Charge transfer with three strictly correlated electrons on 9 sites of a honeycomb lattice

A finite lattice model has three electrons, at most one per site. Along two unit vectors at 60°, the sites are A (3,0), B (4,0), C (1,1), D (2,1), E (4,1), F (2,2), G (3,2), H (0,3), J (1,3):

     A B
  C D   E
     F G
  H J

The Coulomb pair energy 120/r is rounded to w = 120, 69, 60, 45, 40, 35, 33 at squared distances r² = 1, 3, 4, 7, 9, 12, 13. For 0 ≤ x ≤ 0.6 the mean occupations are ρ = A x, B 0.3, C 0.2, D 0.1 + x, E 0.6 − x, F 0.4, G 0.7 − x, H 0.3, J 0.4. A plan is a mixture of configurations (lists of occupied sites) with these means, and V(x) is the least mean repulsion of any plan.

The pair energies are
    B  C   D   E   F   G  H   J
A 120 69 120  69  69  60 40  45
B     45  69 120  60  69 33  40
C        120  40  69  45 69  60
D             60 120  69 60  69
E                 69 120 35  45
F                    120 69 120
G                        45  69
H                           120

Lower bounds. For a potential u on the sites, let c be the least of repulsion minus summed u over the 84 configurations. Averaging over a plan gives V(x) ≥ c + Σ u_i ρ_i(x), a line of slope u_A + u_D − u_E − u_G. Each u below is optimal at the stated x, and a configuration that attains c is in brackets.
1. At x = 0, u = (16, 20, 5, 49, 76, 105, 132, 0, 34) has c = 174 − 182 = −8 (AGJ) and Σuρ = 205.5 − 143x, so V ≥ 197.5 − 143x.
2. At x = 0.6, u = (75, 19, 29, 127, 12, 87, 31, 0, 16) has c = 207 − 191 = 16 (ACF) and Σuρ = 94.3 + 159x, so V ≥ 110.3 + 159x.
3. Lines 1 and 2 cross at x ≈ 0.29, where u = (41, 33, 12, 70, 37, 91, 66, 0, 29) has c = 207 − 169 = 38 (AEF) and Σuρ = 135.7 + 8x, so V ≥ 173.7 + 8x.
4. Lines 1 and 3 cross at x ≈ 0.16, where u = (29, 33, 5, 60, 44, 90, 75, 0, 31) has c = 174 − 135 = 39 (AGJ) and Σuρ = 144.2 − 30x, so V ≥ 183.2 − 30x.
5. Lines 2 and 3 cross at x ≈ 0.42, where u = (66, 33, 29, 95, 29, 91, 58, 0, 29) has c = 207 − 186 = 21 (ACF) and Σuρ = 131.2 + 74x, so V ≥ 152.2 + 74x.
6. Lines 1 and 4 cross at x ≈ 0.13, where u = (29, 33, 5, 60, 75, 90, 106, 0, 31) has c = 174 − 166 = 8 (AGJ) and Σuρ = 184.5 − 92x, so V ≥ 192.5 − 92x.
7. Lines 3 and 5 cross at x ≈ 0.33, where u = (49, 33, 12, 78, 29, 91, 58, 0, 29) has c = 207 − 169 = 38 (AEF) and Σuρ = 126.1 + 40x, so V ≥ 164.1 + 40x.
8. Lines 2 and 5 cross at x ≈ 0.49, where u = (75, 33, 29, 104, 29, 91, 58, 0, 29) has c = 207 − 195 = 12 (ACF) and Σuρ = 132.1 + 92x, so V ≥ 144.1 + 92x.
9. Lines 1 and 6 cross at x ≈ 0.10, where u = (16, 20, 5, 49, 75, 104, 131, 0, 33) has c = 174 − 180 = −6 (AGJ) and Σuρ = 203.4 − 141x, so V ≥ 197.4 − 141x.
10. Lines 2 and 8 cross at x ≈ 0.50, where u = (75, 19, 29, 127, 15, 90, 34, 0, 19) has c = 207 − 194 = 13 (ACF) and Σuρ = 100.6 + 153x, so V ≥ 113.6 + 153x.

Upper bounds. At both ends, and wherever the highest line changes, a plan attains it:
x = 0: 0.2 BGJ + 0.2 CEF + 0.2 EGH + 0.1 BFG + 0.1 DGJ + 0.1 EFH + 0.1 EGJ costs 0.2·178 + 0.2·178 + 0.2·200 + 0.1·249 + 0.1·207 + 0.1·173 + 0.1·234 = 197.5.
Lines 1 and 9, x = 0.1/2 = 0.05: 0.25 BGJ + 0.2 CEF + 0.15 EFH + 0.15 EGH + 0.1 DGJ + 0.05 AGJ + 0.05 BFG + 0.05 DEG costs 0.25·178 + 0.2·178 + 0.15·173 + 0.15·200 + 0.1·207 + 0.05·174 + 0.05·249 + 0.05·249 = 190.35.
Lines 9 and 6, x = 4.9/49 = 0.1: 0.3 BGJ + 0.2 CEF + 0.2 EFH + 0.1 AGJ + 0.1 DEG + 0.1 DGH costs 0.3·178 + 0.2·178 + 0.2·173 + 0.1·174 + 0.1·249 + 0.1·174 = 183.3.
Lines 6 and 4, x = 9.3/62 = 0.15: 0.2 BGJ + 0.2 CEF + 0.2 EFH + 0.15 AGJ + 0.1 BDG + 0.1 DGH + 0.05 DEJ costs 0.2·178 + 0.2·178 + 0.2·173 + 0.15·174 + 0.1·207 + 0.1·174 + 0.05·174 = 178.7.
Lines 4 and 3, x = 9.5/38 = 0.25: 0.25 AGJ + 0.2 BFH + 0.2 CEF + 0.15 DEJ + 0.1 BDG + 0.1 DGH costs 0.25·174 + 0.2·162 + 0.2·178 + 0.15·174 + 0.1·207 + 0.1·174 = 175.7.
Lines 3 and 7, x = 9.6/32 = 0.3: 0.2 AGJ + 0.2 BCF + 0.2 DEJ + 0.2 DGH + 0.1 AEF + 0.1 BFH costs 0.2·174 + 0.2·174 + 0.2·174 + 0.2·174 + 0.1·207 + 0.1·162 = 176.1.
Lines 7 and 5, x = 11.9/34 = 0.35: 0.2 BCF + 0.2 DGH + 0.15 AGJ + 0.15 DEJ + 0.1 AEF + 0.1 AFH + 0.1 BDJ costs 0.2·174 + 0.2·174 + 0.15·174 + 0.15·174 + 0.1·207 + 0.1·178 + 0.1·178 = 178.1.
Lines 5 and 8, x = 8.1/18 = 0.45: 0.3 BDJ + 0.2 ACF + 0.2 DGH + 0.1 AEF + 0.1 AFH + 0.05 AGJ + 0.05 DEJ costs 0.3·178 + 0.2·207 + 0.2·174 + 0.1·207 + 0.1·178 + 0.05·174 + 0.05·174 = 185.5.
Lines 8 and 10, x = 30.5/61 = 0.5: 0.3 BDJ + 0.2 ACF + 0.2 AFH + 0.1 ADG + 0.1 DEJ + 0.1 DGH costs 0.3·178 + 0.2·207 + 0.2·178 + 0.1·249 + 0.1·174 + 0.1·174 = 190.1.
Lines 10 and 2, x = 3.3/6 = 0.55: 0.25 BDJ + 0.2 ACF + 0.15 ADJ + 0.15 AFH + 0.1 DGH + 0.05 ADG + 0.05 BDF + 0.05 DEH costs 0.25·178 + 0.2·207 + 0.15·234 + 0.15·178 + 0.1·174 + 0.05·249 + 0.05·249 + 0.05·155 = 197.75.
x = 0.6: 0.3 ADJ + 0.2 ACF + 0.1 AFH + 0.1 BDF + 0.1 BDH + 0.1 BDJ + 0.1 DGH costs 0.3·234 + 0.2·207 + 0.1·178 + 0.1·249 + 0.1·162 + 0.1·178 + 0.1·174 = 205.7.
Mixing neighbouring plans attains it in between, so V is exact throughout. Its greatest sag below its end-to-end chord is 25.5, and relative to that the largest gap was 78% with 2 lines, 24% with 3 or 4, 5.7% with 5, 3.2% with 6, 3.0% with 7 and 1.1% with 8 or 9.

At a kink two potentials are optimal, so their difference stops a combination of counts n from fluctuating:
x | slope | in every optimal plan
0.05 | −143 → −141 | n(EFGJ) = 2
0.1 | −141 → −92 | 13n(AB) + 11n(D) − 2n(J) − 14n(F) − 25n(G) = −14, and also n(FG) = 1
0.15 | −92 → −30 | n(EG) = 1
0.25 | −30 → 8 | 12n(A) + 10n(D) + 7n(C) + n(F) − 2n(J) − 7n(E) − 9n(G) = 1, and also n(ADF) = 1
0.3 | 8 → 40 | n(AD) − n(EG) = 0
0.35 | 40 → 74 | n(ACD) = 1
0.45 | 74 → 92 | n(AD) = 1
0.5 | 92 → 153 | 23n(D) − n(F) − 10n(J) − 14n(BE) − 24n(G) = −1, and also n(DF) = 1
0.55 | 153 → 159 | n(EFGJ) = 1
For any bias b between −92 and −30, V(x) − bx is least at x = 0.15.